Two-dimensional H in a cavity of radius 10 and in an electric field of 0.08, odd in x: a lower bound from the local energy, built term by term

An electron moves in the xz plane at distance r from a nucleus of charge 1 fixed at the origin. An electric field of 0.08 is parallel to z. A hard wall confines it to r ≤ 10. E is the lowest level that is odd in x. In atomic units
  H = −∇²/2 + V, with V = 2z/25 − 1/r.
A large variational calculation gives E ≈ −0.443536 (computed). The task is to prove a lower bound without a basis set.

The configurations are |z| ≤ r with r ≤ 10. The lowest state is unique and has no nodes beyond those that its symmetry forces, so it is χ times a function of r and z, where χ = x. As ∇²χ = 0, ∇²(χf) = χΔf, where Δf = ∇²f + 2∇χ·∇f/χ. Then
  |∇r|² = 1, |∇z|² = 1, ∇r·∇z = z/r, Δr = 3/r, Δz = 0.

The local energy of φ = χ exp(−S) is
  W = Hφ/φ = V + ΔS/2 − |∇S|²/2.
For any state ψ of this form, integration by parts gives ⟨ψ|H − W|ψ⟩ = ∫|∇ψ − ψ∇φ/φ|²/2 ≥ 0, so E ≥ inf W (Barta's inequality). Here S must be finite inside the region. It may have cusps, but no kink across a line, which would add a delta function to W. W is concave in the coefficients of S, so optimizing them is a convex problem with one constraint for each configuration, and only a few constraints are active. Adding a multiple of f to S changes W at the rate Δf/2 − ∇S·∇f. It can raise the best bound by at most its coefficient times the sum of these rates, weighted by the active constraints' Lagrange multipliers. Limits are for ε → 0⁺. Where W diverges, the constraint is that its leading coefficient is not negative, and the rates are those of that coefficient. The rates use the printed coefficients. Multipliers and optimized values are only computed. The multipliers add up to 1, apart from those where W diverges, and negligible ones are left out. “Proved” means that W ≥ the bound, with its denominators cleared, was verified rigorously for all configurations by Bernstein subdivision. Proved bounds are rounded down, and the gaps and their percentages come from the bounds and E as printed.

Start with S = αr + βz + γ ln(10 − r), for which
  W = (3α − 2)/(2r) − β²/2 + 2z/25 − 3γ/(2r(10 − r)) − γ/(2(10 − r)²) − (α − γ/(10 − r))²/2 − βz(α − γ/(10 − r))/r.
With γ = −0.6, β = 0.5 and α = 0.62, E ≥ −0.62 is proved, which leaves a gap of 0.18 to the computed E.
At the optimum, the active constraints are:
  (1) r = 8.5, z = −8.5 (along −z): multiplier 0.71
  (2) r = 0.7, z = 0.7 (along +z): multiplier 0.28
  (3) r = 9.6, z = 9.6 (along +z): multiplier 0.01
Constraint (1) lies on z = −r, where
  W = (3α − 2)/(2r) − 2r/25 − 3γ/(2r(10 − r)) − γ/(2(10 − r)²) − (α − β − γ/(10 − r))²/2.

Each new term comes from a scan of simple ones, with constants sized from the variational wave function. Every candidate in turn is added, with all the coefficients roughly optimized, and one is picked by how much of the gap it closes, with a penalty for a long Δf. The other candidates shown are sampled afterwards, favouring those that gain, but leaving out any that beat it or nearly tie. Pairs of the candidates shown are tried too, though some may be skipped. A pair is kept only if it looks clearly better than those tried that include the term picked and have no tiny coefficient. The search also tries dropping a term that it added earlier, or changing any constant in it. These tries are reported only when they are adopted.

Round 1. About 45 candidates are tried for a term δf, including these:
  f = ln(200 + r²), Δf = 8/(200 + r²) − 4r²/(200 + r²)².
  f = r²/(5 + r), Δf = 8/(5 + r) − 7r/(5 + r)² + 2r²/(5 + r)³.
  f = ln(20 + r²), Δf = 8/(20 + r²) − 4r²/(20 + r²)².
  f = r²z², Δf = 2r² + 16z².
With all the coefficients optimized again:
  f | rates at (1), (2), (3) | weighted sum | best δ | bound
  ln(200 + r²) | −0.020, 0.012, −0.16 | −0.012 | −6.8 | −0.568
  r²/(5 + r) | −0.29, 0.36, −2.2 | −0.13 | −0.72 | −0.568
  ln(20 + r²) | −0.069, 0.11, −0.43 | −0.022 | −5.3 | −0.555
  r²z² | −630, 2.8, −8400 | −530 | −0.00010 | −0.589
Keep ln(20 + r²), so that S = αr + βz + γ ln(10 − r) + δ ln(20 + r²).
With δ = −5, γ = −0.96, β = 0.25 and α = 1.05, E ≥ −0.56 is proved, which leaves a gap of 0.12.
At the optimum, the active constraints are:
  (1) r = 8.1, z = −8.1 (along −z): multiplier 0.688
  (2) r = 1.2, z = 1.2 (along +z): multiplier 0.24
  (3) r = 3, z = −3 (along −z): multiplier 0.07
  (4) r = 9.86, z = 9.86 (along +z): multiplier 0.002
Constraint (2) lies on z = r, where
  W = (3α − 2)/(2r) + 2r/25 − 3γ/(2r(10 − r)) − γ/(2(10 − r)²) + 4δ/(20 + r²) − 2δr²/(20 + r²)² − (α + β − γ/(10 − r) + 2δr/(20 + r²))²/2.

Round 2. About 45 candidates are tried for a term ηf, including these:
  f = z³, Δf = 6z.
  f = z²/(20 + r)², Δf = 2/(20 + r)² − 14z²/(r(20 + r)³) + 6z²/(20 + r)⁴.
  f = r³z, Δf = 21rz.
  f = z², Δf = 2.
With all the coefficients optimized again:
  f | rates at (1), (2), (3), (4) | weighted sum | best η | bound
  z³ | 46, −0.069, −12, −2100 | 27 | 0.00051 | −0.550
  z²/(20 + r)² | −0.0062, −0.0029, 0.0012, −0.11 | −0.0051 | −22 | −0.481
  r³z | 74, 9.2, −110, −27000 | −8.6 | no gain (meaning under about 1% of what is left to gain)
  z² | −4.8, −1.0, 1.6, −140 | −3.7 | −0.024 | −0.514
Keep z²/(20 + r)², so that S = αr + βz + γ ln(10 − r) + δ ln(20 + r²) + ηz²/(20 + r)².
With η = −23, δ = −5.7, γ = −0.87, β = 0.26 and α = 1.43, E ≥ −0.482 is proved, which leaves a gap of 0.038.
At the optimum, the active constraints are:
  (1) r = 7.7, z = −7 (at 155° to +z): multiplier 0.78
  (2) r = 4.5, z = −4.5 (along −z): multiplier 0.14
  (3) r = 9.55, z = −2 (at 102° to +z): multiplier 0.04
  (4) r = 1.6, z = 0.2 (at 83° to +z): multiplier 0.04

Round 3. About 45 candidates are tried for a term ζf, including these:
  f = ln(3 + r + z), Δf = 3/(r(3 + r + z)) − 2/(3 + r + z)² − 2z/(r(3 + r + z)²).
  f = z²/(5 + r)², Δf = 2/(5 + r)² − 14z²/(r(5 + r)³) + 6z²/(5 + r)⁴.
  f = rz², Δf = 2r + 7z²/r.
  f = r²z².
  f = ln(2 + r), Δf = 3/(r(2 + r)) − 1/(2 + r)².
With all the coefficients optimized again:
  f | rates at (1), (2), (3), (4) | weighted sum | best ζ | bound
  ln(3 + r + z) | 0.0095, 0.11, −0.20, −0.080 | 0.012 | 0.094 | −0.480
  z²/(5 + r)² | −0.0055, −0.0062, 0.0075, 0.020 | −0.0041 | −0.44 | −0.480
  rz² | 15, 34, −3.4, 1.4 | 16 | 0.00080 | −0.473
  r²z² | 260, 270, −100, 2.4 | 240 | 0.000069 | −0.469
  ln(2 + r) | −0.00475, 0.0745, −0.191, 0.0120 | −0.00044 | no gain
Keep r²z², so that S = αr + βz + γ ln(10 − r) + δ ln(20 + r²) + ηz²/(20 + r)² + ζr²z².
With ζ = 0.00007, η = −25, δ = −3.7, γ = −0.94, β = 0.27 and α = 0.974, E ≥ −0.47 is proved, which leaves a gap of 0.026.
At the optimum, the active constraints are:
  (1) r = 8.1, z = −6.8 (at 147° to +z): multiplier 0.647
  (2) r = 1.5, z = −0.1 (at 94° to +z): multiplier 0.35
  (3) r = 9.81, z = 4 (at 66° to +z): multiplier 0.003

Round 4. Try other constants in the term ln(20 + r²), written as ln(k + r²):
  k = 3: −0.5638
  k = 10: −0.5170
  k = 50: −0.4639
  k = 100: −0.4701
Keep k = 50, so that S = αr + βz + γ ln(10 − r) + δ ln(50 + r²) + ηz²/(20 + r)² + ζr²z².
With ζ = 0.0002, η = −34, δ = −3.2, γ = −0.9, β = 0.22 and α = 0.618, E ≥ −0.465 is proved, which leaves a gap of 0.021.
At the optimum, the active constraints are:
  (1) r = 6.7, z = −5.6 (at 147° to +z): multiplier 0.875
  (2) r = 9.1, z = −8.4 (at 157° to +z): multiplier 0.12
  (3) r = 0.5, z = 0.4 (at 37° to +z): multiplier 0.003
  (4) r = 9.84, z = 9.84 (along +z): multiplier 0.002

Round 5. About 35 candidates are tried for a term κf, including these:
  f = z³/(2 + r)², Δf = 6z/(2 + r)² − 18z³/(r(2 + r)³) + 6z³/(2 + r)⁴.
  f = z³.
  f = z³/r², Δf = 6z/r² − 12z³/r⁴.
  f = r³, Δf = 15r.
  f = z/(50 + r²), Δf = 8r²z/(50 + r²)³ − 12z/(50 + r²)².
  f = z²/r, Δf = 2/r − 5z²/r³.
One more from the sample is left out, because its weighted sum of rates is unreliable.
With all the coefficients optimized again:
  f | rates at (1), (2), (3), (4) | weighted sum | best κ | bound
  z³/(2 + r)² | −0.16, 0.71, 0.078, −6.0 | −0.067 | −0.21 | −0.4574
  z³ | −28, 160, 0.88, −1800 | −8.9 | −0.00084 | −0.4616
  z³/r² | −0.21, 0.82, −1.8, −6.6 | −0.10 | −0.062 | −0.4600
  r³ | 38.3, −196, 3.17, −1750 | 6.5 | 0.00037 | −0.4630
  z/(50 + r²) | 0.00052, −0.00084, −0.014, 0.012 | 0.00034 | 12 | −0.4609
  z²/r | 0.156, −0.861, −1.79, −6.45 | 0.015 | no gain
Keep z³/(2 + r)², so that S = αr + βz + γ ln(10 − r) + δ ln(50 + r²) + ηz²/(20 + r)² + ζr²z² + κz³/(2 + r)².
With κ = −0.2, ζ = 0.00018, η = −43, δ = −3.1, γ = −0.94, β = 0.334 and α = 0.688, E ≥ −0.458 is proved, which leaves a gap of 0.014.

In all, S = 0.688r + 0.334z − 0.94 ln(10 − r) − 3.1 ln(50 + r²) − 43z²/(20 + r)² + 0.00018r²z² − 0.2z³/(2 + r)²
gives E ≥ −0.458. The gap is 8.2% of the first one. Optimized, all the terms give −0.4574, and leaving out one that was added earlier would give:
  without ln(50 + r²): −0.559
  without z²/(20 + r)²: −0.500
  without r²z²: −0.504